The best order of 5 unequal ions in a linear harmonic trap

5 classical particles move on the x axis: 2 of kind A (charge q = 1, trap energy 0.5x²), 2 of kind B (charge q = 1, trap energy 1.5x²) and 1 of kind C (charge q = 2, trap energy 0.5x²). A pair at distance r adds qq′/r. Find the order in the ground state, and enclose its energy E₀.

Bounds, including the cost of other orders, are rounded outwards (lower ones down, upper ones up), and the closest rival's energy down and its slack up. Percentages come from the printed bounds.

Clusters first. Write each trap energy as kx²/2. The k total 9, so Lagrange's identity bounds the trap energy below by Σ_pairs kk′r²/18, and each pair can be minimized alone.
pair | number | energy | best r | minimum
AA | 1 | (1/18)r² + 1/r | 2.08 | 0.7211
AB | 4 | (1/6)r² + 1/r | 1.442 | 1.0400
AC | 2 | (1/18)r² + 2/r | 2.621 | 1.1447
BB | 1 | (1/2)r² + 1/r | 1 | 1.5000
BC | 2 | (1/6)r² + 2/r | 1.817 | 1.6510
So E₀ ≥ 11.97. The sum of a triple's three such pair energies has the minimum (certified as below) ABA 2.862 (×2), AAC 3.263 (×1), ABB 3.792 (×2), ABC 3.875 (×4), BBC 5.016 (×1). Each pair lies in 3 triples, and dividing the total by 3 gives E₀ ≥ 12.36. The 5 clusters of 4, divided by 3, give 12.93.

In a fixed order each pair energy is convex in x′ − x, so it lies above its tangent at trial positions, a constant force qq′/r². The particles then decouple. With G the net force on one from the others, minimizing kx²/2 − Gx gives E ≥ E_trial − Σ (kx − G)²/(2k) for that whole order. Take AABBC at −1.9, −1, −0.2, 0.5, 1.9. For each later particle, a row gives the distance, the pair energy and the force on that particle.
A₁ | 0.9, 1.11111, 1.235 | 1.7, 0.58824, 0.346 | 2.4, 0.41667, 0.174 | 3.8, 0.52632, 0.139
A₂ | 0.8, 1.25, 1.563 | 1.5, 0.66667, 0.444 | 2.9, 0.68966, 0.238
B₃ | 0.7, 1.42857, 2.041 | 2.1, 0.95238, 0.454
B₄ | 1.4, 1.42857, 1.02
particle | G | kx | slack
A₁ | −1.894 | −1.9 | 1.8×10⁻⁵
A₂ | −1.01 | −1 | 5.0×10⁻⁵
B₃ | −0.586 | −0.6 | 3.3×10⁻⁵
B₄ | 1.639 | 1.5 | 0.0032
C₅ | 1.851 | 1.9 | 0.0012
The rows' pair energies sum to 2.64234 + 2.60633 + 2.38095 + 1.42857, and the trap adds 4.54500. The minimum for AABBC is therefore in [13.5986, 13.6032].

trial for AABBC | lower | upper | gap/E₀
equal spacing 0.9 from −1.9, matched to the equilibrium | 10.7 | 14.2 | 26%
equilibrium rounded to 0.1 | 13.5986 | 13.6032 | 0.034%
equilibrium rounded to 0.01 | 13.60131 | 13.60180 | 0.0036%
equilibrium rounded to 0.001 | 13.6017036 | 13.6017097 | 4.5×10⁻⁵%
Measured from the final upper bound, the cluster bounds leave 12%, 9.1% and 4.9%.

The closest rival, ABBAC, taken at −1.6, −0.6, 0.1, 0.9, 2.2, has the unbalanced forces −0.045, 0.06, 0.071, 0.084, −0.169, so it can't go below its energy less its slack, 13.724 − 0.021 = 13.703. Certifying all 16 orders (up to reflection) at their equilibria, in interval arithmetic, took 0.02 s.
rank | order | spacings | E, at least
1 | AABBC | 0.90, 0.80, 0.71, 1.38 | 13.6017087
2 | ABBAC | 1.02, 0.70, 0.80, 1.25 | 13.720
3 | ABABC | 1.00, 0.66, 0.67, 1.36 | 14.288
4 | ABBCA | 1.02, 0.70, 1.02, 1.07 | 14.70
5 | BABAC | 0.65, 0.68, 0.79, 1.24 | 15.17
6 | BBAAC | 0.70, 0.68, 0.75, 1.21 | 15.23
7 | BAABC | 0.62, 0.66, 0.65, 1.35 | 15.86
8 | ABCBA | 1.00, 0.82, 0.82, 1.00 | 16.04
9 | ACBAB | 1.06, 1.02, 0.69, 0.64 | 16.20
10 | ACABB | 1.03, 0.97, 0.68, 0.69 | 16.30
11 | AABCB | 0.88, 0.80, 0.86, 0.79 | 16.71
12 | AACBB | 0.85, 0.92, 0.86, 0.69 | 16.75
13 | ABACB | 0.98, 0.63, 0.85, 0.76 | 17.63
14 | ABCAB | 0.99, 0.80, 0.83, 0.61 | 17.78
15 | BAACB | 0.59, 0.63, 0.83, 0.75 | 19.39
16 | BACAB | 0.59, 0.81, 0.81, 0.59 | 19.60
The first equilibrium's energy is at most 13.6017088. So 13.6017087 ≤ E₀ ≤ 13.6017088, and the ground state is AABBC. Any inequivalent order costs at least 0.11 more, about 0.81% of E₀.